Certifying the spin gap of a seven-site cluster with 12 bonds in the Hubbard model

The seven sites have one orbital each, and the 12 bonds are 1–2–3–4–5–6, 1–3, 1–4, 1–5, 1–7, 2–5, 3–6 and 4–7. The Hamiltonian is H = −t Σ hᵢⱼ + U Σ nᵢ↑nᵢ↓, where hᵢⱼ = Σσ (c†ᵢσ cⱼσ + h.c.) hops along a bond. Here t = 1 and U = 1, so energies are in units of t.

For nine electrons in this finite lattice model, E(S) is the lowest energy with total spin S. Which spin lies lowest, and by how much?

Bounds are rounded outwards (lower ones down, upper ones up). Gaps and percentages come from the rounded numbers.

The one-electron levels are −3.689, −0.941, −0.198, 0, 0.759, 1.479 and 2.589, so nine free electrons leave an open shell, with one in the orbital at 0.759. Site by site, the frontier orbital is (0.15, 0.19, −0.15, −0.62, −0.15, 0.39, 0.61) at 0.759.

S | multiplets | free electrons | E(S) ≤ (numerical eigenvector)
1/2 | 490 | −8.90 | −6.056
3/2 | 224 | −7.42 | −4.846
5/2 | 21 | −4.63 | −2.629

The trial states suggest Δ = E(3/2) − E(1/2) ≈ 1.210, but a positive lower bound on Δ needs a lower bound on E(3/2) above −6.056. We minimize ⟨H⟩ over moments for which ⟨A†B⟩ is a positive semidefinite matrix, and verify the dual solution in interval arithmetic. The sector enters as ⟨A†Z⟩ = 0 for Z = Σnᵢ − 9 and the total Sᶻ − S and S⁺, which annihilate a multiplet's top state. Operators that lead to an impossible sector are set to annihilate the state. Moments are averaged over the symmetry (3↔5). Rung 0 draws A and B from 1, cᵢσ, nᵢ, nᵢ↑nᵢ↓, cᵢ↑cᵢ↓ and the spins Sᵢ, and each later rung adds a family, all together with adjoints, spin-rotated images and i ↔ j.

rung | added | moments | seconds | E(1/2) ≥ | E(3/2) ≥ | Δ ≥ | Δ ≤
0 | – | 223 and 223 | 0.1 | −6.801 | −5.412 | 0.644 | 1.955
1 | nᵢ↓cᵢ↑ on the 7 sites | 317 and 317 | 0.2 | −6.140 | −4.918 | 1.138 | 1.294
2 | Sᶻᵢcⱼ↑ + S⁻ᵢcⱼ↓ on the 12 bonds | 886 and 886 | 1.5 | −6.090 | −4.882 | 1.174 | 1.244
3 | Sᶻᵢcₖ↑ + S⁻ᵢcₖ↓ on the 8 pairs i, k two bonds apart | 1579 and 1579 | 4.8 | −6.070 | −4.861 | 1.195 | 1.224
4 | nᵢcⱼ↑ on the 12 bonds | 2525 and 2525 | 18 | −6.065 | −4.851 | 1.205 | 1.219
5 | c†c and cc on all 21 pairs (the D, Q and G conditions) | 3126 and 3126 | 34 | −6.060 | −4.847 | 1.209 | 1.214

Rung 0 is the first to prove Δ > 0, and the last bracket is 0.41% as wide as the expected gap. For the other spins, a certified diagonalization gives E(5/2) ≥ −2.630. So the ground state is a doublet, and these bounds put every other spin at least 1.209 higher. Here the sectors are small enough for verified Cholesky factorizations of H − E. With the numerical eigenvectors they give −6.0566 ≤ E(1/2) ≤ −6.0565 and −4.8463 ≤ E(3/2) ≤ −4.8462, so 1.2102 ≤ Δ ≤ 1.2104. The differences of each rung's two lower bounds, 1.222, 1.208, 1.209, 1.214 and 1.213 from rung 1 on, are only estimates. At rung 3, a rotation-invariant mixture with only ⟨S²⟩ ≥ 15/4 has 713 moments and gives E(3/2) ≥ −5.565, a loss of 0.704. Keeping Sᶻ = 3/2 but dropping the condition on S⁺ gives −4.861, with no loss at these digits.

Some uncertified moments at rung 5, beside the symmetry-averaged trial states', are:

moment | S = 1/2, optimum | S = 1/2, trial | S = 3/2, optimum | S = 3/2, trial
⟨Sᶻ₁⟩ | 0.008 | 0.008 | 0.310 | 0.310
⟨Sᶻ₂⟩ | −0.013 | −0.013 | 0.128 | 0.128
⟨Sᶻ₃⟩ | 0.004 | 0.004 | 0.267 | 0.267
⟨Sᶻ₄⟩ | 0.211 | 0.211 | 0.217 | 0.217
⟨Sᶻ₆⟩ | 0.090 | 0.090 | 0.061 | 0.061
⟨Sᶻ₇⟩ | 0.196 | 0.197 | 0.251 | 0.251
⟨h₁₂⟩ | 1.219 | 1.221 | 0.432 | 0.432
⟨h₁₃⟩ | 0.480 | 0.481 | 0.444 | 0.444
⟨h₁₄⟩ | 0.606 | 0.608 | 0.297 | 0.297
⟨h₁₇⟩ | 1.041 | 1.042 | 0.484 | 0.484
⟨h₂₃⟩ | 0.619 | 0.619 | 0.676 | 0.676
⟨h₃₄⟩ | 0.579 | 0.579 | 0.584 | 0.584
⟨h₃₆⟩ | 0.935 | 0.936 | 0.903 | 0.903
⟨h₄₇⟩ | 0.707 | 0.706 | 0.938 | 0.938
electrons per orbital at −0.941 | 1.991 | 1.992 | 1.994 | 1.994
electrons per orbital at −0.198 | 1.981 | 1.983 | 1.995 | 1.995
electrons per orbital at 0.000 | 1.994 | 1.994 | 1.000 | 1.000
electrons per orbital at 0.759 | 0.999 | 0.999 | 1.002 | 1.002
electrons per orbital at 1.479 | 0.024 | 0.022 | 0.999 | 0.999

For other values of U the first rungs give these lower bounds on Δ.

U | E(1/2) ≤ | E(3/2) ≤ | difference | rung 1 | rung 2 | rung 3 | rung 4
−8 | −36.645 | −30.074 | 6.571 | 6.053 | 6.195 | 6.307 | 6.439
−2 | −15.097 | −12.819 | 2.278 | 2.153 | 2.202 | 2.235 | 2.263
2 | −3.395 | −2.431 | 0.964 | 0.730 | 0.814 | 0.893 | 0.928
4 | 1.481 | 2.055 | 0.574 | 0.091 | 0.315 | 0.448 | 0.504
8 | 10.259 | 10.544 | 0.285 | −0.482 | −0.083 | 0.080 | 0.154
16 | 26.729 | 26.890 | 0.161 | −0.779 | −0.286 | −0.111 | −0.034